Six quantum particles joined as a 3-clique with a tail of three: bounds from springs

Six distinguishable particles of mass 1 move in the two-dimensional continuum at zero total momentum. They are bonded along 12, 13, 23, 34, 45, 56, and H = Σpᵢ²/2mᵢ + Σ_bonds v(r), with ħ = 1. Bound the ground-state energy E for v = √r and v = r⁴.

Bounds are rounded outwards (lower ones down, upper ones up), and the constants in their formulas in the safe direction. Percentages come from the printed numbers.

If the kinetic energy is at least Σap², with each p conjugate to its bond, then E is at least the sum of the lowest levels e(a) of ap² + v. The naive split divides each particle's 1/2m equally among its bonds. Any springs kr²/2 on the bonds give a split that wastes nothing: if their ground state has ⟨r²⟩ = D on a bond, then a = kD²/2 and p = Σₗ⟨rₗ·r⟩pₗ/⟨r²⟩ (optimized Hall–Post). In the tables D, a and e are rounded down in turn, and sums count each bond of a row. For k = 1 the normal modes' z = ω² solve (z − 3)²(z³ − 6z² + 8z − 2) = 0, and are 0.3249, 1.461, 3, 3, 4.214, so Σω = ΣD ≈ 7.296.
bonds | naive a | D | a
12 | 1/4 + 1/4 = 1/2 | 1.154700 | 0.666666
13, 23 | 1/4 + 1/6 = 5/12 | 1.117518 | 0.624423
34 | 1/6 + 1/4 = 5/12 | 1.255256 | 0.787833
45 | 1/4 + 1/4 = 1/2 | 1.292438 | 0.835197
56 | 1/4 + 1/2 = 3/4 | 1.358162 | 0.922302

For v = √r, scaling gives e(a) ≥ 1.51575 a^(1/5). The best springs obey k ∝ 1/D^(3/4), solved by iteration (0.05 s) and rounded.
bond | naive e | e at k = 1 | tuned k | D | a | e
12 | 1.3195 | 1.397684 | 0.97 | 1.16642 | 0.65985 | 1.394815
13 (×2) | 1.2722 | 1.379505 | 1 | 1.12339 | 0.63100 | 1.382399
34 | 1.2722 | 1.445154 | 0.88 | 1.33385 | 0.78282 | 1.443311
45 | 1.3195 | 1.462127 | 0.85 | 1.40184 | 0.83519 | 1.462125
56 | 1.4310 | 1.491427 | 0.8 | 1.51609 | 0.91941 | 1.490491
Summing over bonds gives E ≥ 7.8866 (naive), 8.555402 (k = 1) and 8.555540 (tuned k). Parabolas α + 0.287 kr²/2 that touch v lie above it, so envelope theory gives Σα + Σω ≤ 5.5832 + 6.9565 × √0.287, and E ≤ 9.3100. A Gaussian with variances sD has ⟨H⟩ ≤ 1.7392/s + 6.8670 s^(1/4), so E ≤ 8.6061 at s = 1.01. Write it as exp(−ρ²/4s). Any function of this hyperradius ρ sees at most −0.69568∇² + 3.9359 √ρ in 10 dimensions, the operator that reproduces those terms, so E ≤ 8.5924. A sum of 50 Gaussians reaches 8.5667 (13 s).
Thus 8.555540 ≤ E ≤ 8.5667. Relative to the best upper bound, the three splits fall short by 7.9%, 0.13% and 0.13%, and the envelope misses by 8.7%. Tuning the springs closes 1% of the gap left at k = 1.

For v = r⁴, scaling gives e(a) ≥ 2.34482 a^(2/3). The best springs obey k ∝ D, solved by iteration (0.04 s) and rounded.
bond | naive e | e at k = 1 | tuned k | D | a | e
12 | 1.477 | 1.78943 | 0.9 | 1.221694 | 0.671641 | 1.79832
13 (×2) | 1.308 | 1.71301 | 0.88 | 1.187004 | 0.619950 | 1.70482
34 | 1.308 | 2.00016 | 0.95 | 1.290307 | 0.790823 | 2.00522
45 | 1.477 | 2.07954 | 0.97 | 1.312442 | 0.835414 | 2.07990
56 | 1.935 | 2.22173 | 1 | 1.359225 | 0.923746 | 2.22405
Summing over bonds gives E ≥ 8.813 (naive), 11.51688 (k = 1) and 11.51713 (tuned k). Parabolas α + 3.08 kr²/2 that touch v lie below it, so envelope theory gives Σα + Σω ≥ −3.085 + 7.046 × √3.08, and E ≥ 9.280. A Gaussian with variances sD has ⟨H⟩ ≤ 1.7617/s + 76.364 s², so E ≤ 11.696 at s = 0.226. Functions of its hyperradius see at most −0.70468∇² + 0.63637 ρ⁴ in 10 dimensions, so E ≤ 11.633. A sum of 50 Gaussians reaches 11.548 (3.2 s).
Thus 11.51713 ≤ E ≤ 11.548. Relative to the best upper bound, the three splits fall short by 24%, 0.27% and 0.27%, and the envelope misses by 20%. Tuning the springs closes under 1% of the gap left at k = 1.